Cutting an acyclic C₁₄H₁₆ non-Kekulé diradical into fragments: lower bounds in the extended Hubbard model

The molecule is C₁₄H₁₆, with the SMILES [CH2]C([CH2])=CC(C=C)=C(C=C)C=CC=C. Its 14 carbons, numbered in that order, have one π orbital each, and the 13 bonds are 1–2–3, 4–5–6–7, 8–9–10, 11–12–13–14, 2–4, 5–8 and 8–11. The Hamiltonian is H = −t Σ hᵢⱼ + U Σ nᵢ↑nᵢ↓ + V Σ (nᵢ − 1)(nⱼ − 1), where hᵢⱼ = Σσ (c†ᵢσ cⱼσ + h.c.) hops along a bond. Here t = 1, U = 12 and V = 1 on the bonds, so energies are in units of t.

We bound E₀, the lowest energy of this finite lattice model with 14 π electrons, using interacting pieces of at most six atoms.

Bounds are rounded outwards (lower ones down, upper ones up, after a tiny safety margin that can shift even round values). Gaps and percentages come from the printed numbers.

From above, the best determinant found, with Sᶻ = 1, gives −2.339 and a matrix-product state of bond dimension 200 gives E₀ ≤ −3.163, with a hopping energy of −6.13. For a lower bound, put xᵢ = nᵢ − 1 and qᵢ = xᵢ²/2. Since Σxᵢ = 0, the on-site terms equal 12Σqᵢ. If H is cut into pieces, E₀ is at least the sum of their lowest eigenvalues, each taken over all electron numbers N and spins S (Anderson's bound).

Start with the bonds. Each term is shared equally among those of the 13 pieces that contain it. Like pieces share a row.

piece | how many | N, S | energy ≥
−h₁₂ + 12q₁ + 4q₂ + x₁x₂ | 2 | 2, 0 | −0.53113
−h₂₄ + 4q₂ + 6q₄ + x₂x₄ | 5 | 2, 0 | −0.82843
−h₅₈ + 4(q₅ + q₈) + x₅x₈ | 1 | 2, 0 | −1.00001
−h₆₇ + 6q₆ + 12q₇ + x₆x₇ | 3 | 2, 0 | −0.47214
−h₁₁,₁₂ + 6(q₁₁ + q₁₂) + x₁₁x₁₂ | 2 | 2, 0 | −0.70157

So E₀ ≥ −2×0.53113 − 5×0.82843 − 1.00001 − 3×0.47214 − 2×0.70157 = −9.02398. The pieces' ground states disagree: ⟨q₆⟩ is 0.026 in {6, 7} but 0.073 in {5, 6} (the symmetry-averaged trial state has 0.021). Moving a little of a term to the piece where it contributes the higher energy raises the sum.

The next table tunes the shares, then adds a free-electron piece that spans the whole graph (its minimum is −Σ|one-electron levels|), and then lets overlapping pieces trade terms Sᵢ·Sⱼ, xᵢxⱼ and longer hops that cancel in the sum. A piece that lies inside a larger one is dropped.

pieces | how many | atoms in each | equal | tuned | free piece | trades | gap/hopping energy | seconds
bonds | 13 | 2 | −9.024 | −8.504 | −8.484 | −8.484 | 87% | 2.4
stars (an atom and its neighbours) | 9 | 3–4 | −4.786 | −3.546 | −3.546 | −3.515 | 5.7% | 6.7
connected triples | 15 | 3 | −5.343 | −4.163 | −4.163 | −4.122 | 16% | 9.1
connected sets of four | 19 | 4 | −5.149 | −3.488 | −3.488 | −3.415 | 4.1% | 31
bonds with all their neighbours | 8 | 4–6 | −4.667 | −3.366 | −3.366 | −3.320 | 2.6% | 30

For the bonds with all their neighbours, the three steps remove 87%, 0% and 3% of the equal shares' gap.

Here is a whole certificate on the bonds with all their neighbours, with the shares from the column “tuned” rounded. A piece's slack is its mean in the trial state less its bound.

piece | copies | N, S | energy ≥ | slack
−(h₁₂ + h₂₃) − 0.98h₂₄ − 0.3h₄₅ + 12(q₁ + q₃) + 11.98q₂ + 8.43q₄ − 0.11q₅ + x₁x₂ + x₂x₃ + 0.1x₂x₄ + 0.84x₄x₅ | 1 | 5, 1/2 | −0.794 | 0.022
−0.02h₂₄ − 0.21h₄₅ − 0.07h₅₆ − 0.14h₅₈ + 0.02q₂ + 2.32q₄ + 2.39q₅ + 0.11q₆ + 0.08q₈ + 0.9x₂x₄ + 0.02x₄x₅ + 0.39x₅x₆ − 0.26x₅x₈ | 1 | 5, 1/2 | −0.112 | 0.018
−0.33h₄₅ − 0.86h₅₆ − 0.31h₅₈ − h₆₇ + 0.98q₄ + 6.51q₅ + 11.83q₆ + 12q₇ − 0.05q₈ + 0.15x₄x₅ − 0.12(x₅x₆ + x₅x₈) + x₆x₇ | 1 | 4, 0 or 6, 0 | −0.662 | 0.034
−0.16h₄₅ − 0.07h₅₆ − 0.27h₅₈ − 0.06h₈₉ − 0.08h₈,₁₁ + 0.27q₄ + 3.16q₅ + 0.06q₆ + 2.84q₈ + 0.09q₉ + 0.08q₁₁ − 0.01x₄x₅ + 0.73x₅x₆ + 0.01x₅x₈ + 0.72x₈x₉ + 0.54x₈x₁₁ | 1 | 5, 1/2 or 7, 1/2 | −0.159 | 0.028
−0.16h₅₈ − 0.85h₈₉ − 0.15h₈,₁₁ − h₉,₁₀ + 5.01q₈ + 11.72q₉ + 12q₁₀ + 0.35q₁₁ + 0.68x₅x₈ − 0.78x₈x₉ + 1.05x₈x₁₁ + x₉x₁₀ | 1 | 4, 0 or 6, 0 | −0.575 | 0.030
−0.12h₅₈ − 0.09h₈₉ − 0.39h₈,₁₁ − 0.28h₁₁,₁₂ + 0.05q₅ + 4.14q₈ + 0.19q₉ + 5.58q₁₁ + 0.23q₁₂ + 0.69x₅x₈ + 1.06x₈x₉ + 0.6x₈x₁₁ − 0.11x₁₁x₁₂ | 1 | 5, 1/2 | −0.228 | 0.032
−0.38h₈,₁₁ − 0.46h₁₁,₁₂ − 0.02q₈ + 6.1q₁₁ + 4.8q₁₂ + 0.23q₁₃ − 1.19x₈x₁₁ + 0.5x₁₁x₁₂ + 2.37x₁₂x₁₃ | 1 | 2, 0 or 6, 0 | −0.233 | 0.029
−0.26h₁₁,₁₂ − (h₁₂,₁₃ + h₁₃,₁₄) − 0.11q₁₁ + 6.97q₁₂ + 11.77q₁₃ + 12q₁₄ + 0.61x₁₁x₁₂ − 1.37x₁₂x₁₃ + x₁₃x₁₄ | 1 | 3, 1/2 or 5, 1/2 | −0.614 | 0.022

So E₀ ≥ −0.794 − 0.112 − 0.662 − 0.159 − 0.575 − 0.228 − 0.233 − 0.614 = −3.377. The slacks add up to 0.215, which is this certificate's gap up to rounding, and 16% of that lies in the piece on {4, 5, 6, 7, 8}. The best entry in the table of all the cuts gives −3.320 ≤ E₀ ≤ −3.163.